Enclosing the natural occupation numbers of bromochlorofluoromethane

Bromochlorofluoromethane, CHBrClF, has the SMILES FC(Cl)Br, whose order numbers its heavy atoms. The conformer taken has these (x, y, z) in Å: F1 (0.50, −1.29, 0.23), C2 (−0.09, −0.10, 0.06), Cl3 (0.40, 1.01, 1.32), Br4 (0.38, 0.60, −1.68), H on C2 (−1.18, −0.22, 0.08). Ĥ is the Coulomb Hamiltonian of 8 electrons (60 more are frozen) in 7 orbitals: 31a² 32a² 33a² 34a² of Hartree–Fock (RHF) in cc-pVDZ, and the span of their 3 most occupied MP2 natural virtuals. Its rounded integrals define a finite-basis problem, not the continuum one. Energies are in mEh, with totals counted from E(RHF) = −3169.759 Eh. The Fock levels are 31a −493 (86% on Cl3), 32a −467 (63% on Cl3), 33a −436 (94% on Br4), 34a −426 (83% on Br4), 35a 331, 36a 748 and 37a 752. Percentages are uncertified weights of orbitals on atoms and, below, of vectors in excitations i → a of the RHF determinant (only the largest are listed).

ψ is the lowest of 490 ¹A states (in C₁), and n₁ ≥ … ≥ n₇ are the eigenvalues of its spin-summed one-electron density matrix. Given sharp floors L under its energy and β under the next level, bound them from the energies E and occupations of trial states φ: configuration interaction truncated by excitation rank. Bounds are rounded outwards. Widths are taken from the printed bounds; other table entries, intermediate steps and diagnostics use unrounded values.

As an exception, sums of occupations come from their rounded bounds. The margin (±) from Weyl's inequality is rounded up.

The second ¹A level (85% 34a → 35a), rounded down, is β = 425. A verified Cholesky factorization of Ĥ − β plus a rank-one term proves that only ψ lies below it (this step needs the whole matrix, and is not timed below). A converged Temple bound gives L ≈ −29.789. By Eckart, the angle between φ and ψ has sin²θ ≤ (E − L)/(β − L). Half of any orbital's occupation is a probability, sin²α, and no measurement separates two states by more than their angle, so α moves by at most θ. By min–max this holds for each n_k.

CISD lies 0.21222 above L, so θ ≤ arcsin √(0.21222/454.789) ≈ 0.02161. Its n₅ = 0.0126 has α = 0.0794, so ψ's lies between 2 sin²(0.0794 − θ) and 2 sin²(0.0794 + θ), in [0.006, 0.021]. Its n₄ = 1.9833 has α = 1.4793, so ψ's lies between 2 sin²(1.4793 − θ) and 2 sin²(1.4793 + θ), in [1.974, 1.991]. Weyl's inequality with the trace distance gives only n₅ = 0.0126 ± 0.0433, which does not even prove it positive. The last column divides by the uncertified true n₅ = 0.0129.
φ | dimension | ms to find φ | E − L | θ ≤ | true θ (uncertified) | n₄ of φ | of ψ | n₅ of φ | of ψ | width/n₅
RHF | 1 | <0.1 | 29.8 | 0.259 | 0.13 | 2 | [1.868, 2] | 0 | [0, 0.132] | 10
CISD | 91 | 0.6 | 0.212 | 0.0217 | 0.0083 | 1.9833 | [1.974, 1.991] | 0.0126 | [0.006, 0.021] | 1.2
CISDT | 255 | 3 | 0.211 | 0.0216 | 0.0082 | 1.9833 | [1.974, 1.991] | 0.0126 | [0.006, 0.021] | 1.2
CISDTQ | 420 | 8 | 0.000108 | 0.000489 | 0.00015 | 1.9830 | [1.98277, 1.98314] | 0.0129 | [0.01269, 0.01302] | 0.026
CISDTQ5 | 480 | 11 | 9.51×10⁻⁵ | 0.000458 | 0.00014 | 1.9830 | [1.98278, 1.98313] | 0.0129 | [0.01270, 0.01301] | 0.024

With CISDTQ5's θ ≤ 0.000458:
occupation | φ's natural orbital | in φ | α | in ψ
n₁ | 84% 31a | 1.99999 | 1.56899 | [1.999989, 1.999997]
n₂ | 77% 32a | 1.99896 | 1.54799 | [1.998917, 1.999002]
n₃ | 67% 34a | 1.98370 | 1.48039 | [1.98353, 1.98387]
n₄ | 70% 33a | 1.98295 | 1.47835 | [1.98278, 1.98313]
n₅ | 98% 36a | 0.01285 | 0.08025 | [0.01270, 0.01301]
n₆ | 98% 37a | 0.01280 | 0.08009 | [0.01265, 0.01295]
n₇ | 100% 35a | 0.00874 | 0.06616 | [0.00862, 0.00887]

The weak occupations, from n₅ on, add up to [0.03397, 0.03483], while 8 less the others gives [0.03400, 0.03479]. Provably none lies between 0.02 and 1.98, a common rule for choosing active orbitals. Lowering L by 0.1 would widen n₅ to [0.0085, 0.0181], by 1 to [0.002, 0.033] and by 10 to [0, 0.102].

Varying C2–Br4 (moving its two sides rigidly), with new orbitals, CISDTQ5 gives:
C2–Br4 | E − L | β − L | θ ≤ | n₄ of φ | of ψ | n₅ of φ | of ψ
1.93 Å | 9.51×10⁻⁵ | 455 | 0.000458 | 1.9830 (33a) | [1.98278, 1.98313] | 0.0129 (36a) | [0.01270, 0.01301]
2.30 Å | 0.00243 | 239 | 0.00319 | 1.9718 (32a) | [1.9702, 1.9733] | 0.0328 (35a) | [0.0312, 0.0345]
2.60 Å | 0.00824 | 140 | 0.00767 | 1.9032 (32a) | [1.896, 1.910] | 0.0993 (35a) | [0.092, 0.107]
3.10 Å | 0.0222 | 56 | 0.0199 | 1.7188 (34a) | [1.690, 1.746] | 0.2820 (35a) | [0.254, 0.311]

So n₅ rises at each step from 1.93 Å to 3.10 Å.